Sturmian bounds for H₆⁵⁺ as a piece of the face-centred cubic lattice

Nuclei 1–6, each of charge 1, are fixed at (0,0,1), (0,1,0), (0,2,1), (1,0,0), (1,1,1) and (2,2,1), in units of 2.5/√2. An electron in ℝ³, at distances r₁, …, r₆ from them, has H = −½Δ − 1/r₁ − … − 1/r₆ in atomic units. We enclose its ground energy E.

Bounds are rounded outwards (lower ones down, upper ones up), and the ratios Mv/v up for E's lower bound and down for its upper one. Gaps and percentages of −E come from the printed bounds.

The point group is C₁, and no two sites are equivalent. The table gives the distances Rᵢⱼ, the potential of the other charges Zⱼ, and ⟨H⟩ (rounded up) in each nucleus's own 1s orbital. Distances, overlaps and matrices are shown rounded, but used unrounded.
site | to 1 | to 2 | to 3 | to 4 | to 5 | to 6 | Σ Zⱼ/Rᵢⱼ | 1s energy
1 | 0 | 2.5 | 3.54 | 2.5 | 2.5 | 5 | 1.68 | −2.15
2 | 2.5 | 0 | 2.5 | 2.5 | 2.5 | 4.33 | 1.83 | −2.29
3 | 3.54 | 2.5 | 0 | 4.33 | 2.5 | 3.54 | 1.60 | −2.07
4 | 2.5 | 2.5 | 4.33 | 0 | 2.5 | 4.33 | 1.66 | −2.13
5 | 2.5 | 2.5 | 2.5 | 2.5 | 0 | 2.5 | 2.00 | −2.45
6 | 5 | 4.33 | 3.54 | 4.33 | 2.5 | 0 | 1.34 | −1.83
Site 5 gives E ≤ −2.45, and merging all 6 units of charge gives E ≥ −18.

In the inner product of −½Δ + k²/2, k/rᵢ = Σₙ Pᵢₙ/n, where Pᵢₙ projects on the n² Sturmians of shell n about site i (hydrogen orbitals, all with exponent k). So H ≥ −k²/2 exactly when K = Σ ZᵢPᵢₙ/n is at most k (Birman–Schwinger). Past shell N, replacing 1/n by 1/(N+1) raises K and gives a lower bound on E, while replacing it by 0 gives an upper bound. As Σₙ Pᵢₙ = 1, either leaves a finite matrix.

For N = 1, K ≤ 3 + ½Σ ZᵢPᵢ₁, and that sum's nonzero eigenvalues are those of Mᵢⱼ = S(Rᵢⱼ)Zⱼ, with the overlap S(R) = (1+kR)e^(−kR). For a positive v, the top one lies between the least and greatest (Mv)ᵢ/vᵢ (Collatz–Wielandt). At k = 3.55, S(2.5) = 0.0014 and the rest are under 0.0005. With v = 1 the greatest ratio is 1.007. So K ≤ 3 + 1.007/2 ≤ 3.55, and E ≥ −6.30125.
For the upper bound, K ≥ Σ ZᵢPᵢ₁. At k = 1.43, S(2.5) = 0.128, S(3.54) = 0.039, S(4.33) = 0.015 and S(5) = 0.0064. Here are M and a v:
M | 1 | 2 | 3 | 4 | 5 | 6 | v | Mv/v
1 | 1 | 0.128 | 0.039 | 0.128 | 0.128 | 0.006 | 5 | 1.469
2 | 0.128 | 1 | 0.128 | 0.128 | 0.128 | 0.015 | 6 | 1.432
3 | 0.039 | 0.128 | 1 | 0.015 | 0.128 | 0.039 | 4 | 1.470
4 | 0.128 | 0.128 | 0.015 | 1 | 0.128 | 0.015 | 5 | 1.453
5 | 0.128 | 0.128 | 0.128 | 0.128 | 1 | 0.128 | 6 | 1.469
6 | 0.006 | 0.015 | 0.039 | 0.015 | 0.128 | 1 | 2 | 1.558
So K reaches 1.432 ≥ 1.43, and E ≤ −1.02245.

More shells, with k tuned, give these bounds in interval arithmetic.
N | functions | tail 6/(N+1) | lower | upper | gap/(−E) | time
1 | 6 | 3 | −6.14 | −1.04 | 193% | 20 ms
2 | 30 | 2 | −3.64 | −1.57 | 78% | 20 ms
3 | 84 | 3/2 | −2.89 | −2.08 | 31% | 30 ms
4 | 180 | 6/5 | −2.73 | −2.41 | 12% | 50 ms
6 | 546 | 6/7 | −2.665 | −2.615 | 1.9% | 0.2 s
8 | 1224 | 2/3 | −2.655 | −2.636 | 0.72% | 1.3 s
9 | 1710 | 3/5 | −2.653 | −2.639 | 0.53% | 3.0 s
From N = 6 to 9 the gap falls like N^−3.1. The upper bound passes site 5's −2.45 by N = 6. An uncertified Ritz calculation in 294 Gaussians gives −2.648.

A cut only misprices the weight beyond it. Here, uncertified, are the N = 9 trial state's weights ⟨Pᵢₙ⟩ in percent, the Gaussians' ⟨1/rᵢ⟩ = −∂E/∂Zᵢ, and the same derivative of the N = 2 lower bound.
site | n=1 | 2 | 3 | 4 | 5 | 6 | 7 | n>7 | ⟨1/rᵢ⟩ | at N=2
1 | 7.8 | 18.8 | 33.0 | 28.4 | 8.0 | 1.3 | 0.9 | 1.8 | 0.519 | 1.16
2 | 15.8 | 26.4 | 31.7 | 19.2 | 3.6 | 1.2 | 0.7 | 1.4 | 0.631 | 1.27
3 | 3.9 | 11.7 | 27.0 | 33.4 | 17.2 | 3.3 | 1.0 | 2.5 | 0.434 | 0.993
4 | 6.8 | 17.1 | 31.7 | 29.6 | 10.1 | 1.8 | 0.9 | 2.0 | 0.497 | 1.15
5 | 30.2 | 32.3 | 24.2 | 10.1 | 1.2 | 0.7 | 0.4 | 0.9 | 0.796 | 1.34
6 | 0.5 | 2.6 | 11.0 | 25.6 | 30.8 | 18.8 | 6.1 | 4.6 | 0.308 | 0.873
So ⟨−½Δ⟩ ≈ −2.648 + 0.519 + 0.631 + 0.434 + 0.497 + 0.796 + 0.308 ≈ 0.54. Cutting only some sites from 6 shells to 2 drops the lower bound from −2.665 to −2.855 for {6} (7.2% of −E), −2.781 for {3} (4.4%), −2.754 for {4} (3.4%), −2.745 for {1} (3.0%), −2.721 for {2} (2.1%) and −2.698 for {5} (1.3%).

Changing the charge of {1}, at N = 6:
charge | E
0.25 | [−2.324, −2.286]
0.5 | [−2.430, −2.390]
0.75 | [−2.542, −2.499]
1 | [−2.665, −2.615]
1.25 | [−2.816, −2.744]
1.5 | [−3.07, −2.89]
E is concave in it, with slope −⟨1/r₁⟩. So the chords from 1 to 0.25 and 1.25 prove 0.38 ≤ ⟨1/r₁⟩ ≤ 0.804.